Ground-state bootstrap of a chain of quartic oscillators

On the whole of ℝ³, with ħ = 1, H = ½(p_x² + p_y² + p_z²) + V and
  V = (x² + y² + z²) + 0.5(x⁴ + y⁴ + z⁴) + 3(x − y)² + 0.5y²z².
Bound the ground energy E₀ on both sides.

Bounds, including derived ones, are rounded outwards (lower ones down, upper ones up). Widths, growth factors and percentages come from the printed numbers, and keep two significant digits.

Expanded, V = 0.5x⁴ + 0.5y⁴ + 0.5y²z² + 0.5z⁴ + 4x² − 6xy + 4y² + z². The ground state is invariant under z → −z and (x, y) → (−x, −y). The partial derivatives of V are
  V_x = 2x³ + 8x − 6y
  V_y = 2y³ + yz² − 6x + 8y
  V_z = y²z + 2z³ + 2z
Stationarity, ⟨[H, O]⟩ = 0, gives
  O = xp_x: ⟨p_x²⟩ = 2⟨x⁴⟩ + 8⟨x²⟩ − 6⟨xy⟩
  O = yp_y: ⟨p_y²⟩ = 2⟨y⁴⟩ + ⟨y²z²⟩ − 6⟨xy⟩ + 8⟨y²⟩
  O = zp_z: ⟨p_z²⟩ = ⟨y²z²⟩ + 2⟨z⁴⟩ + 2⟨z²⟩
  O = xp_y − yp_x: −2⟨x³y⟩ + 2⟨xy³⟩ + ⟨xyz²⟩ − 6⟨x²⟩ + 6⟨y²⟩ = 0
So E₀ = ⟨ε⟩, with ε = 1.5x⁴ + 1.5y⁴ + 1.5y²z² + 1.5z⁴ + 8x² − 12xy + 8y² + 2z².

Every state has ⟨O†O⟩ ≥ 0, and the ground state also has ⟨O†[H, O]⟩ ≥ 0, as O cannot lower its energy. For O = ∂_x + W, with a polynomial W, these are ⟨P⟩ ≥ 0 and ⟨N⟩ ≥ 0, where
  P = xV_x + W² − W_x, N = ½V_xx − 2WV_x + 0.5|∇W|², and likewise in the other variables.

From below:
  O = ∂_x + 2.7x − 1.1y: P₁ = 2x⁴ + 15.29x² − 11.94xy + 1.21y² − 2.7
  O = ∂_y − 1.1x + 2.7y: P₂ = 2y⁴ + y²z² + 1.21x² − 11.94xy + 15.29y² − 2.7
  O = ∂_z + 1.7z: P₃ = y²z² + 2z⁴ + 4.89z² − 1.7
  ε − 0.5P₁ − 0.5P₂ − 0.5P₃ = 0.5x⁴ + 0.5y⁴ + 0.5y²z² + 0.5z⁴ − 0.25x² − 0.06xy − 0.25y² − 0.445z² + 3.55
This equals 3.405 + vᵀGv, where the positive pivots of G's Gaussian elimination show that it is a sum of squares:
  v = (z², y², xy, x², 1), G = [0.5, 0.25, 0, 0, −0.2225; 0.25, 0.5, 0, −0.1, −0.125; 0, 0, 0.2, 0, −0.03; 0, −0.1, 0, 0.5, −0.125; −0.2225, −0.125, −0.03, −0.125, 0.145], pivots ≈ 0.50, 0.38, 0.20, 0.47, 0.0060
Hence E₀ ≥ 3.405.

From above:
  O = ∂_x + 3.2x: N₄ = −12.8x⁴ − 48.2x² + 38.4xy + 9.12
  O = ∂_y + 3.2y: N₅ = −12.8y⁴ − 6.4y²z² + 38.4xy − 48.2y² + 0.5z² + 9.12
  O = ∂_z + 2.1z: N₆ = −4.2y²z² − 8.4z⁴ + 0.5y² − 5.4z² + 3.205
  −ε − 0.16N₄ − 0.16N₅ − 0.26N₆ = 0.548x⁴ + 0.548y⁴ + 0.616y²z² + 0.684z⁴ − 0.288x² − 0.288xy − 0.418y² − 0.676z² − 3.7517
This equals −4.06 + vᵀGv:
  v = (z², y², xy, x², 1), G = [0.684, 0.308, 0, 0, −0.338; 0.308, 0.548, 0, −0.2, −0.209; 0, 0, 0.4, 0, −0.144; 0, −0.2, 0, 0.548, −0.144; −0.338, −0.209, −0.144, −0.144, 0.3083], pivots ≈ 0.68, 0.41, 0.40, 0.45, 0.016
Hence E₀ ≤ 4.06.

Give weight 1 to x, y and z and weight 2 to each momentum. Both conditions, for all O up to a total weight, and stationarity, for products of two such O, form a semidefinite program in the moments. Its least and greatest ⟨H⟩ bound E₀, and its duals are checked exactly. The width between the bounds is relative to the zero-point energy, E₀ − min V ≈ 3.59.

constraints | free moments | lower | upper | width | seconds
⟨V⟩ with position moments only | 13 | 0 | none | — | 0.03
weight 2, without ⟨O†[H, O]⟩ ≥ 0 | 12 | 3.42 | none | — | 0.04
weight 2 (13 operators) | 12 | 3.42 | 3.82 | 0.11 | 0.06
weight 3 (32 operators) | 32 | 3.58683 | 3.5945 | 0.0021 | 0.2
weight 4 (71 operators) | 65 | 3.58719378 | 3.587229 | 9.8×10⁻⁶ | 1
weight 5 (140 operators) | 129 | 3.58719465 | 3.58719468 | 8.4×10⁻⁹ | 8

Trial states give E₀ ≤ 3.78 (Hartree product) and E₀ ≤ 3.58719466 (24 oscillator states a variable). The bootstrap's upper bound passes the first at weight 3.

With constraints left out at weight 3, each bound's distance from the opposite end of the best interval, [3.58719465, 3.58719466], grows by the factor in brackets:

restriction | lower | upper
momenta appear in no product | 3.5853 (×5.2) | 3.76 (×24)
⟨O†[H, O]⟩ ≥ 0 only to weight 2, stationarity kept | 3.42 (×460) | 3.82 (×32)
⟨O†O⟩ only to weight 2 | 3.42 (×460) | 3.82 (×32)
no O of weight 3 acts on x | 3.544 (×120) | 3.637 (×6.8)
no O of weight 3 acts on y | 3.543 (×120) | 3.631 (×6.0)

The same constraints bound other means. The further columns are uncertified.

mean of | certified at weight 3 | a loose optimum at weight 2, without ⟨O†[H, O]⟩ ≥ 0 | Hartree product state
x² | [0.2022, 0.2034] | 0.22 | 0.17
y² | [0.1992, 0.2005] | 0.22 | 0.16
z² | [0.2582, 0.2618] | 0.30 | 0.26
xy | [0.0730, 0.0741] | 0.090 | 0 within 10⁻⁴
y²z² | [0.0506, 0.0538] | 0.065 | 0.043
x²z² | [0.0520, 0.0555] | 0.066 | 0.044
x⁴ | [0.1197, 0.1230] | 0.050 | 0.082
p_x² | [1.4224, 1.4251] | 1.34 | 1.50

O = x + 0.96y − 0.03x³ − 0.03x²y − 0.05xy² has zero mean, ⟨O[H, O]⟩ ≤ 0.9172 and ⟨O²⟩ ≥ 0.5016, so E₁ − E₀ ≤ 1.829 (diagonalization gives 1.812). The variance of x is at least 0.202, so the dipole sum rule makes its polarizability at least 4 × 0.202² ≥ 0.163. A Gaussian with variances 0.17, 0.16 and 0.26 gives E₀ ≤ 3.782, above the best upper bound by 5.4% of the zero-point energy.